A few dressed operators in place of all of T1 and T2: 4 electrons in 5 orbitals of vinyllithium with its C2–H4 bond stretched to 2.00 Å

Vinyllithium (C₂H₃Li, SMILES [Li]C=C, with its heavy atoms numbered from the left), with its C2–H4 bond stretched from 1.09 to 2.00 Å. Bond lengths in Å: C2–C3 1.33. We keep 4 electrons in 5 localized RHF/6-31G orbitals, and freeze the other 14. Filled in the mean field: 1 = σ(C2–H4), 2 = π(C2–C3). Empty: 3 = p(Li), 4 = π*(C2–C3), 5 = σ*(C2–H4).

H = Σ h_pq E_pq + ½ Σ (pq|rs)(E_pq E_rs − δ_qr E_ps), where E_pq = a_p†a_q + b_p†b_q, and a and b annihilate up and down electrons. Our bounds are for this finite model, defined by these rounded integrals, with h_pq = h_qp, (pq|rs) = (qp|rs) = (rs|pq) and all others zero. All energies are in millihartree.
h11 = −1291, h22 = −1311, h33 = −575, h44 = −1069, h55 = −1149, h15 = −123, h23 = 101, h24 = −94, h34 = −17
(11|11) = 452, (11|22) = 269, (11|33) = 150, (11|44) = 299, (11|55) = 447, (22|22) = 434, (22|33) = 189, (22|44) = 451, (22|55) = 338, (33|33) = 213, (33|44) = 192, (33|55) = 170, (44|44) = 506, (44|55) = 394, (55|55) = 520
(12|12) = 6, (13|13) = 1, (14|14) = 9, (15|15) = 149, (23|23) = 15, (24|24) = 133, (25|25) = 9, (34|34) = 10, (35|35) = 1, (45|45) = 17
(11|15) = −41, (11|23) = −24, (11|24) = 57, (11|34) = −10, (22|15) = 86, (22|23) = −53, (22|24) = −13, (22|34) = 7, (33|15) = 29, (33|23) = 6, (33|24) = 12, (33|34) = −2, (44|15) = 111, (44|23) = −60, (44|24) = 25, (44|34) = −3, (55|15) = 38, (55|23) = −38, (55|24) = 90, (55|34) = −20
(12|13) = −1, (12|14) = 7, (12|25) = 7, (12|35) = −2, (12|45) = 9, (13|14) = −1, (13|25) = −1, (13|35) = 1, (13|45) = −2, (14|25) = 8, (14|35) = −2, (14|45) = 12, (15|23) = −14, (15|24) = 38, (15|34) = −10, (23|24) = 7, (23|34) = −2, (24|34) = −33, (25|35) = −3, (25|45) = 12, (35|45) = −3

Can we bound the energy E of the lowest singlet to within 0.15 with a few well-chosen sums of cubic operators? The variational 2-RDM (two-electron reduced density matrix) lower bound, or bootstrap, is a semidefinite program. Its unknowns are the one- and two-body moments (expectation values), and it minimizes ⟨H⟩ under conditions that the true state meets. The moments that it finds, the minimizer, need not be those of any state. They can be taken real, and averaged over spin rotations and the changes of orbitals' signs that leave H unchanged. We start with the sum rules ⟨N⟩ = 4, ⟨E_pq N⟩ = 4⟨E_pq⟩ and ⟨S²⟩ = 0, and with ⟨O†O⟩ ≥ 0 for every O that removes two electrons (the P condition), adds two (Q) or moves one (G). The three-index conditions T1 and T2 are large, so we impose them only on a few chosen operators, such as eigenvectors of their matrices at the current minimizer. Each can give a separate inequality, or a row of a small matrix, which covers their combinations too. At each step we try further conditions, shortlist them by their results, and from that list keep the cheapest that meets the target, or else the cheapest that gains at least two thirds as much as the best.

For orbital 1, say, α1 = a1†a1, β1 = b1†b1, α1′ = 1 − α1, n1 = E11, m1 = 2 − n1, S1 is its spin, and z1 and d1 project on zero and double occupation. A configuration lists the number of electrons in each orbital. The upper bound comes from a trial state, here the lowest singlet eigenvector, at −3319.279. Its main configurations, with their weights rounded down, are 22000 90.7%, 02002 4.8%, 20020 3.2%, 11011 0.43%, 12001 0.25%, 00022 0.16%. Numbers are computed in floating point unless they are called proved. Proved bounds are rounded outwards. Unproved energies and gains can be off by 1 in their last digit, as we round them so that they add up. Working uses the printed numbers, an expectation value given without working uses the unrounded moments, and a 0 may be a small number rounded.

Step 1. P, Q and G give −3321.135, which leaves a gap of 1.856. We show a few of the moments, rounded, in units of 10⁻⁵. We mostly pick ones that differ a lot from the trial state's, or that a test below depends on.
moment | meaning | trial state | minimizer
m1m2 | holes in σ(C2–H4) times holes in π(C2–C3) | 1276 | 2918
m1n4 | holes in σ(C2–H4) times electrons in π*(C2–C3) | 1154 | 2568
m1n5 | holes in σ(C2–H4) times electrons in σ*(C2–H4) | 20899 | 21812
m2n5 | holes in π(C2–C3) times electrons in σ*(C2–H4) | 1291 | 2584
n4n5 | electrons in π*(C2–C3) times electrons in σ*(C2–H4) | 1141 | 2340
E51² | a pair from σ(C2–H4) to σ*(C2–H4) | −43393 | −44266
E41E52 | electrons from σ(C2–H4) to π*(C2–C3) and from π(C2–C3) to σ*(C2–H4) | −3277 | −5170
Against the trial state, the minimizer changes the terms of H that move no electrons by +2.96. Among the others, it saves most on moving two electrons from σ(C2–H4) and π(C2–C3) to π*(C2–C3) and σ*(C2–H4) (−1.31), then a pair from σ(C2–H4) to σ*(C2–H4) (−1.30), then a pair from π(C2–C3) to π*(C2–C3) (−1.13).
With K = n3 + n4 + n5 electrons excited, ⟨K(K − 1)⟩/⟨K⟩ would be 1 for double excitations alone. It is 1.06 in the trial state and 1.24 in the minimizer, whose excitations come in larger bunches.

Erdahl's T1 condition is ⟨O†O + OO†⟩ ≥ 0 for any sum O of products of three annihilators. The three-body terms cancel. T2 is like T1, but for products of a creator followed by two annihilators.
We count one eigenvector for each spin multiplet, and mark the quartets with a star. T1's lowest eigenvalues are −531, −509, −470, −461, −199, −145, −87. T2's lowest eigenvalues are −939, −921, −832, −824, −669, −641, −603.

To find the numbered tests, we scan thousands of simple three-index inequalities at the minimizer, and pick a few that it breaks, favouring short ones with a large estimated gain.

(1) This tests the amplitude for moving two electrons from σ(C2–H4) and π*(C2–C3) to π(C2–C3) and σ*(C2–H4) with the T2 operators u = a2†a1a5, v = b2†a1b5 and w = b4†a5b5, writing (u,v) for ⟨u†v + vu†⟩.
(u,u) = ⟨α1α2′α5 + α1′α2α5′⟩ = ⟨½ m1 − ¼ m1m2 − ¼ m1n5 + ¼ m2n5 − ⅓ S1·S2 + ⅓ S1·S5 − ⅓ S2·S5⟩ = ½(11309) − ¼(2918) − ¼(21812) + ¼(2584) − ⅓(−252) + ⅓(−386) − ⅓(215) ≈ 1.7
(v,v) = ⟨α1β2′β5 + α1′β2β5′⟩ = ⟨½ m1 − ¼ m1m2 − ¼ m1n5 + ¼ m2n5 + ⅓ S1·S2 − ⅓ S1·S5 − ⅓ S2·S5⟩ = ½(11309) − ¼(2918) − ¼(21812) + ¼(2584) + ⅓(−252) − ⅓(−386) − ⅓(215) = 91
(w,w) = ⟨β4′α5β5 + β4α5′β5′⟩ = ⟨½ n4 + d5 − ½ n4n5⟩ = ½(7774) + 5310 − ½(2340) = 8027
(u,v) = ⟨a2†b5†b2a5⟩ = ⟨−⅔ S2·S5⟩ = −⅔(215) ≈ −143
(u,w) = ⟨−a2†b5†b4a1⟩ = ⟨−⅓ E21E54 − ⅙ E51E24⟩ = −⅓(−6465) − ⅙(4371) = 1426.5
(v,w) = ⟨−a5†b2†b4a1⟩ = ⟨−⅙ E21E54 − ⅓ E51E24⟩ = −⅙(−6465) − ⅓(4371) = −379.5
For O = 8u + v − w, (O,O) = 64(1.7) + 91 + 8027 + 16(−143) − 16(1426.5) − 2(−379.5) ≈ −16126, which is impossible. The trial state gives 787.

T2′ extends T2 by letting each of its two squares add its own single annihilators, on any of the same orbitals, to O. Three sets in braces give the orbitals for each of O's three factors. Hastings's perturbative operators are [T, a_p] for empty p and [T†, a_p] for filled p, where T = ½ Σ (pi|qj) E_pi E_qj/(ε_i + ε_j − ε_p − ε_q), over filled i, j and empty p, q, has the double excitations of first-order perturbation theory, and ε is the diagonal of the Fock matrix.
A condition's cost is its number of Lagrange multipliers: one for an equation or inequality, and r(r + 1)/2 for each spin block with r rows, which makes 1000 for P, Q and G. Its gain is the rise in the bound when we add it and solve again.
To search for good orbitals for a type of condition, we estimate the gains of many choices, solve with up to three of the most promising, and list the best. Other candidates may just take the orbitals of a numbered test. In all we solve with 14 conditions, and list 12.
condition | cost | gain
lowest T1 eigenvector | 1 | 0.505
lowest T2 eigenvector | 1 | 0.524
5 lowest T1 eigenvectors as separate inequalities | 5 | 0.536
5 lowest T2 eigenvectors as separate inequalities | 5 | 0.573
(1) with any coefficients | 6 | 0.487
10 lowest T1 eigenvectors as separate inequalities | 10 | 0.584
10 lowest T2 eigenvectors as separate inequalities | 10 | 0.630
5 lowest T1 eigenvectors as one matrix | 15 | 0.611
5 lowest T2 eigenvectors as one matrix | 15 | 0.590
T1 on {5}{1,2}{1,2,4,5} | 61 | 0.572
T2′ on the commutators [H, a_p] | 120 | 0.000
T2′ on the perturbative operators | 120 | 0.023
We keep the lowest T2 eigenvector, and the gap falls to 1.332.

Step 2. The unit is now 10⁻⁴.
moment | meaning | trial state | minimizer
n3 | electrons in p(Li) | 33 | 53
m1m2 | holes in σ(C2–H4) times holes in π(C2–C3) | 128 | 167
m1n5 | holes in σ(C2–H4) times electrons in σ*(C2–H4) | 2090 | 2172
S2·S5 | spin correlation of π(C2–C3) and σ*(C2–H4) | 8 | 18
E51² | a pair from σ(C2–H4) to σ*(C2–H4) | −4339 | −4416

T1's lowest eigenvalues are −21, −20, −18, −17, −10, −9.8, −7.6. T2's lowest eigenvalues are −38, −36, −35, −34, −32, −28, −28. The lowest eigenvector of T2 begins 0.41 a1†b4a2 − 0.31 a1†a5b1 + 0.30 a1†b1a1 − 0.29 a2†b2a1 + 0.29 a2†a2b1. These terms carry 52% of its weight, and on their own give ⟨O†O + OO†⟩ = 110, so the small terms are what makes it negative.

(2) This tests the amplitude for moving two electrons from σ(C2–H4) and π*(C2–C3) to π(C2–C3) and σ*(C2–H4) with the T2 operators u = a2†a1a5, v = b4†a5b5 and w = b1†b2a5.
(u,u) = ⟨α1α2′α5 + α1′α2α5′⟩ = ⟨½ m1 − ¼ m1m2 − ¼ m1n5 + ¼ m2n5 − ⅓ S1·S2 + ⅓ S1·S5 − ⅓ S2·S5⟩ = 5
(v,v) = ⟨β4′α5β5 + β4α5′β5′⟩ = ⟨½ n4 + d5 − ½ n4n5⟩ = 846
(w,w) = ⟨β1′β2α5 + β1β2′α5′⟩ = ⟨½ m2 − ¼ m1m2 + ¼ m1n5 − ¼ m2n5 − ⅓ S1·S2 + ⅓ S1·S5 − ⅓ S2·S5⟩ = 863
(u,v) = ⟨−a2†b5†b4a1⟩ = ⟨−⅓ E21E54 − ⅙ E51E24⟩ = 111
(u,w) = ⟨a2†b2†b1a1⟩ = ⟨½ E21²⟩ = 26
(v,w) = ⟨−b1†b5†b4b2⟩ = ⟨−⅙ E12E54 + ⅙ E52E14⟩ = 2
For O = 20u − 3v − w, (O,O) = 400(5) + 9(846) + 863 − 120(111) − 40(26) + 6(2) = −3871, which is impossible. The trial state gives 506.

Eigenvectors halfway to the trial state are taken at the mean of its moments and the minimizer's.
We solve with 12 conditions, and list 10.
condition | cost | gain
lowest T1 eigenvector | 1 | 0.028
lowest T2 eigenvector | 1 | 0.094
5 lowest T1 eigenvectors as separate inequalities | 5 | 0.148
5 lowest T2 eigenvectors as separate inequalities | 5 | 0.234
(2) with any coefficients | 6 | 0.129
5 lowest T1 eigenvectors as one matrix | 15 | 0.231
5 lowest T1 eigenvectors halfway to the trial state as one matrix | 15 | 0.233
5 lowest T2 eigenvectors as one matrix | 15 | 0.241
5 lowest T2 eigenvectors in one matrix with those kept | 21 | 0.258
T2 on {1,2}†{1}{4,5} | 46 | 0.036
We keep the 5 lowest T2 eigenvectors as separate inequalities, and the gap falls to 1.098.

Step 3.
moment | meaning | trial state | minimizer
m1 | holes in σ(C2–H4) | 1085 | 1120
n3 | electrons in p(Li) | 33 | 47
m1n5 | holes in σ(C2–H4) times electrons in σ*(C2–H4) | 2090 | 2158
E51² | a pair from σ(C2–H4) to σ*(C2–H4) | −4339 | −4403
E52E14 | electrons from π(C2–C3) to σ*(C2–H4) and from π*(C2–C3) to σ(C2–H4) | 3 | 20

T1's lowest eigenvalues are −22, −20, −17, −14, −7.1, −7.1, −4.8. T2's lowest eigenvalues are −36, −34, −30, −29, −28, −25, −24*. The lowest eigenvector of T2 begins 0.47 a5†b4a2 − 0.41 a5†a4b2 − 0.41 a5†b5a1 + 0.33 a5†b5a5 + 0.33 a5†a5b1. These terms carry 77% of its weight, and on their own give ⟨O†O + OO†⟩ = 164.

(3) This tests the amplitude for moving two electrons from π(C2–C3) and π*(C2–C3) to σ(C2–H4) and σ*(C2–H4) with the T1 operators u = a1b1a5, v = a1a2b4 and w = b1a2a4.
(u,u) = ⟨α1β1α5 + α1′β1′α5′⟩ = ⟨½ n5 + z1 − ½ m1n5⟩ = −1, which is already impossible
(v,v) = ⟨α1α2β4 + α1′α2′β4′⟩ = ⟨½ n4 + ¼ m1m2 − ¼ m1n4 − ¼ m2n4 + ⅓ S1·S2 − ⅓ S1·S4 − ⅓ S2·S4⟩ = 9
(w,w) = ⟨β1α2α4 + β1′α2′α4′⟩ = ⟨½ n4 + ¼ m1m2 − ¼ m1n4 − ¼ m2n4 − ⅓ S1·S2 − ⅓ S1·S4 + ⅓ S2·S4⟩ = 17
(u,v) = ⟨−a5†b1†b4a2⟩ = ⟨−⅙ E12E54 − ⅓ E52E14⟩ = −6
(u,w) = ⟨−a1†a5†a4a2⟩ = ⟨−⅙ E12E54 + ⅙ E52E14⟩ = 4
(v,w) = ⟨−a1†b4†b1a4⟩ = ⟨⅔ S1·S4⟩ = 7
For O = 2u + v − w, (O,O) = 4(−1) + 9 + 17 + 4(−6) − 4(4) − 2(7) = −32, which is impossible. The trial state gives 9.8. Mixing in 32/41.8 ≈ 77% of the trial state would repair it, so alone it can close at most that much of the gap.

We solve with 11 conditions, and list 10.
condition | cost | gain
lowest T1 eigenvector | 1 | 0.082
lowest T2 eigenvector | 1 | 0.101
(3) alone | 1 | 0.026
5 lowest T1 eigenvectors as separate inequalities | 5 | 0.142
5 lowest T2 eigenvectors as separate inequalities | 5 | 0.135
10 lowest T1 eigenvectors as separate inequalities | 10 | 0.158
5 lowest T1 eigenvectors as one matrix | 15 | 0.147
5 lowest T2 eigenvectors as one matrix | 15 | 0.151
T1 on {1}{1,2}{4,5} | 24 | 0.038
5 lowest T2 eigenvectors in one matrix with those kept | 66 | 0.294
We keep the 5 lowest T2 eigenvectors in one matrix with those kept, and the gap falls to 0.804.

Step 4.
moment | meaning | trial state | minimizer
m2 | holes in π(C2–C3) | 783 | 811
n3 | electrons in p(Li) | 33 | 45
m1n5 | holes in σ(C2–H4) times electrons in σ*(C2–H4) | 2090 | 2132
E12E54 | electrons from π(C2–C3) to σ(C2–H4) and from π*(C2–C3) to σ*(C2–H4) | −15 | −37
E51E42 | electrons from σ(C2–H4) to σ*(C2–H4) and from π(C2–C3) to π*(C2–C3) | −921 | −1000
Against the trial state, the minimizer changes the terms of H that move no electrons by +1.60. Among the others, it saves most on moving two electrons from σ(C2–H4) and π(C2–C3) to π*(C2–C3) and σ*(C2–H4) (−0.67), then a pair from σ(C2–H4) to σ*(C2–H4) (−0.49), then a pair from π(C2–C3) to π*(C2–C3) (−0.41).

T1's lowest eigenvalues are −12, −9.3, −9.0, −7.3, −4.4, −3.7, −0.9. T2's lowest eigenvalues are −19, −18, −15, −13, −13, −12*, −12. The lowest eigenvector of T2 begins 0.38 a2†b5a1 − 0.33 a4†b5a1 + 0.32 b2†b5b1 + 0.26 a5†b5a4 + 0.26 a4†a5b1. These terms carry 49% of its weight, and on their own give ⟨O†O + OO†⟩ = 16.

(4) This tests the amplitude for moving two electrons from π(C2–C3) and π*(C2–C3) to σ(C2–H4) and σ*(C2–H4) with the T1 operators u = a1b1a5, v = a1a5b5 and w = a1b2a4.
(u,u) = ⟨α1β1α5 + α1′β1′α5′⟩ = ⟨½ n5 + z1 − ½ m1n5⟩ = ½(1106) + 514 − ½(2132) = 1
(v,v) = ⟨α1α5β5 + α1′α5′β5′⟩ = ⟨½ m1 + d5 − ½ m1n5⟩ = ½(1112) + 512 − ½(2132) = 2
(w,w) = ⟨α1β2α4 + α1′β2′α4′⟩ = ⟨½ n4 + ¼ m1m2 − ¼ m1n4 − ¼ m2n4 − ⅓ S1·S2 + ⅓ S1·S4 − ⅓ S2·S4⟩ = ½(772) + ¼(118) − ¼(97) − ¼(1489) − ⅓(−34) + ⅓(7) − ⅓(−13) = 37
(u,v) = ⟨b5†b1α1′ − b5†b1α5⟩ = ⟨−½ E51n5 + ½ E51m1⟩ = −½(−172) + ½(−175) = −1.5
(u,w) = ⟨a5†b1†b2a4⟩ = ⟨⅓ E12E54 + ⅙ E52E14⟩ = ⅓(−37) + ⅙(13) ≈ −10.2
(v,w) = ⟨−a5†b5†b2a4⟩ = ⟨−½ E52E54⟩ = −½(3) = −1.5
For O = 4u + 2v + w, (O,O) = 16(1) + 4(2) + 37 + 16(−1.5) + 8(−10.2) + 4(−1.5) ≈ −51, which is impossible. The trial state gives 9.7. So alone it can close at most 51/60.7 ≈ 84% of the gap.

We solve with 12 conditions, and list 10.
condition | cost | gain
lowest T1 eigenvector | 1 | 0.049
(4) alone | 1 | 0.023
5 lowest T1 eigenvectors as separate inequalities | 5 | 0.100
5 lowest T2 eigenvectors as separate inequalities | 5 | 0.160
5 lowest T1 eigenvectors as one matrix | 15 | 0.116
5 lowest T2 eigenvectors as one matrix | 15 | 0.176
5 lowest T2 eigenvectors halfway to the trial state as one matrix | 15 | 0.219
7 lowest T1 eigenvectors as one matrix | 28 | 0.133
T1 on {1,2}{1,5}{4,5} | 88 | 0.065
5 lowest T2 eigenvectors in one matrix with those kept | 136 | 0.240
We keep the 5 lowest T2 eigenvectors as separate inequalities, and the gap falls to 0.644.

Step 5. The unit is now 10⁻⁵.
moment | meaning | trial state | minimizer
m1n4 | holes in σ(C2–H4) times electrons in π*(C2–C3) | 1154 | 715
m1n5 | holes in σ(C2–H4) times electrons in σ*(C2–H4) | 20899 | 21159
n4n5 | electrons in π*(C2–C3) times electrons in σ*(C2–H4) | 1141 | 672
E51² | a pair from σ(C2–H4) to σ*(C2–H4) | −43393 | −43767
E42n5 | an electron from π(C2–C3) to π*(C2–C3), times electrons in σ*(C2–H4) | −1049 | −1307

T1's lowest eigenvalues are −49, −42, −33, −32, −29, −23, −18. T2's lowest eigenvalues are −147, −96, −87, −71, −64, −61*, −60*. The lowest eigenvector of T2 begins 0.61 b5†b5b1 + 0.54 a5†a5b1 + 0.30 a1†b5a5 + 0.20 a1†b1a1 − 0.15 b1†b5b1. These terms carry 82% of its weight, and on their own give ⟨O†O + OO†⟩ = 3604.

(5) This tests the amplitude for moving an electron from π(C2–C3) to π*(C2–C3) with the T2 operators u = b4†a1a5, v = b2†a1a5 and w = b5†a2a5.
(u,u) = ⟨α1β4′α5 + α1′β4α5′⟩ = ⟨½ n5 + ¼ m1n4 − ¼ m1n5 − ¼ n4n5 + ⅓ S1·S4 + ⅓ S1·S5 + ⅓ S4·S5⟩ = 10
(v,v) = ⟨α1β2′α5 + α1′β2α5′⟩ = ⟨½ m1 − ¼ m1m2 − ¼ m1n5 + ¼ m2n5 + ⅓ S1·S2 + ⅓ S1·S5 + ⅓ S2·S5⟩ = 12
(w,w) = ⟨α2α5β5′ + α2′α5′β5⟩ = ⟨½ n5 − d5 + ⅔ S2·S5⟩ = 427
(u,v) = ⟨b4†b2α1′ − b4†b2α5⟩ = ⟨⅓ E42m1 − ⅓ E42n5 − ⅙ E41E12 − ⅙ E52E45⟩ = 25
(u,w) = ⟨−a1†b5†b4a2⟩ = ⟨−⅓ E12E54 − ⅙ E52E14⟩ = 69
(v,w) = ⟨−a1†b5†b2a2⟩ = ⟨−½ E12E52⟩ = −33
For O = 6u − 5v − w, (O,O) = 36(10) + 25(12) + 427 − 60(25) − 12(69) + 10(−33) = −1571, which is impossible. The trial state gives 130.

We solve with 11 conditions, and list 10.
condition | cost | gain
lowest T1 eigenvector | 1 | 0.035
5 lowest T1 eigenvectors as separate inequalities | 5 | 0.065
5 lowest T2 eigenvectors as separate inequalities | 5 | 0.132
(5) with any coefficients | 6 | 0.024
5 lowest T2 eigenvectors halfway to the trial state as one matrix | 11 | 0.142
5 lowest T1 eigenvectors as one matrix | 15 | 0.081
5 lowest T1 eigenvectors halfway to the trial state as one matrix | 15 | 0.081
5 lowest T2 eigenvectors as one matrix | 15 | 0.149
T1 on {1}{4,5}{1,4,5} | 22 | 0.019
5 lowest T2 eigenvectors in one matrix with those kept | 231 | 0.310
We keep the 5 lowest T2 eigenvectors in one matrix with those kept, and the gap falls to 0.334.

Step 6.
moment | meaning | trial state | minimizer
m1 | holes in σ(C2–H4) | 10849 | 11022
m1m2 | holes in σ(C2–H4) times holes in π(C2–C3) | 1276 | 1390
m1n5 | holes in σ(C2–H4) times electrons in σ*(C2–H4) | 20899 | 21188
S2·S4 | spin correlation of π(C2–C3) and π*(C2–C3) | −135 | −104
E51² | a pair from σ(C2–H4) to σ*(C2–H4) | −43393 | −43691

T1's lowest eigenvalues are −34, −24, −21, −11, −7.9, −0.5, −0.4. T2's lowest eigenvalues are −56, −47, −34, −33, −33, −31, −29*. The lowest eigenvector of T2 begins 0.46 a4†b4a4 + 0.30 b3†b4b2 − 0.27 b4†b4b2 − 0.27 a4†b4a2 + 0.24 a4†b3a2. These terms carry 50% of its weight, and on their own give ⟨O†O + OO†⟩ = 1378.

(6) This tests the amplitude for moving an electron from π(C2–C3) to π*(C2–C3) with the T2 operators u = b2†a1a5, v = b4†a1a5 and w = b1†a1a2.
(u,u) = ⟨α1β2′α5 + α1′β2α5′⟩ = ⟨½ m1 − ¼ m1m2 − ¼ m1n5 + ¼ m2n5 + ⅓ S1·S2 + ⅓ S1·S5 + ⅓ S2·S5⟩ = 4
(v,v) = ⟨α1β4′α5 + α1′β4α5′⟩ = ⟨½ n5 + ¼ m1n4 − ¼ m1n5 − ¼ n4n5 + ⅓ S1·S4 + ⅓ S1·S5 + ⅓ S4·S5⟩ = 7
(w,w) = ⟨α1β1′α2 + α1′β1α2′⟩ = ⟨½ m1 − z1 + ⅔ S1·S2⟩ = 199
(u,v) = ⟨b4†b2α1′ − b4†b2α5⟩ = ⟨⅓ E42m1 − ⅓ E42n5 − ⅙ E41E12 − ⅙ E52E45⟩ = 14
(u,w) = ⟨−a5†b1†b2a2⟩ = ⟨−½ E12E52⟩ = −34
(v,w) = ⟨−a5†b1†b4a2⟩ = ⟨−⅙ E12E54 − ⅓ E52E14⟩ = 9
For O = 6u − 5v + w, (O,O) = 36(4) + 25(7) + 199 − 60(14) + 12(−34) − 10(9) = −820, which is impossible. The trial state gives 229.

condition | cost | gain
lowest T1 eigenvector | 1 | 0.028
lowest T2 eigenvector | 1 | 0.023
5 lowest T1 eigenvectors as separate inequalities | 5 | 0.039
5 lowest T2 eigenvectors as separate inequalities | 5 | 0.041
(6) with any coefficients | 6 | 0.014
5 lowest T1 eigenvectors as one matrix | 15 | 0.047
5 lowest T1 eigenvectors halfway to the trial state as one matrix | 15 | 0.051
5 lowest T2 eigenvectors as one matrix | 15 | 0.041
T2 on {2,3,4}†{5}{1,5} | 51 | 0.009
5 lowest T2 eigenvectors in one matrix with those kept | 351 | 0.079
We keep the 5 lowest T2 eigenvectors in one matrix with those kept, and the gap falls to 0.255.

We stop here, at our limit of six steps.

These six additions cost 659, and fall short of the target. Leaving out each addition in turn would lose 0.000, 0.000, 0.000, 0.000, 0.000 and 0.079. For comparison, P, Q and G would leave 0.591 with all of T1 at a cost of 875, or 0.033 with all of T2′ at a cost of 10455.

For the conditions that we kept, the Lagrange multipliers write H as a constant plus terms with nonnegative expectation values (a sum-of-squares certificate, too long to print). Rounding them and the trial state, checking in exact arithmetic and rounding the result outwards proves −3319.535 ≤ E ≤ −3319.278.
Evaluating the certificate in the trial state shows where the remaining gap is, rounded so as to add up: 0.008 in P, 0.004 in Q, 0.121 in G, 0.027 in step 5's addition and 0.095 in step 6's addition. The other conditions have under 0.001 each.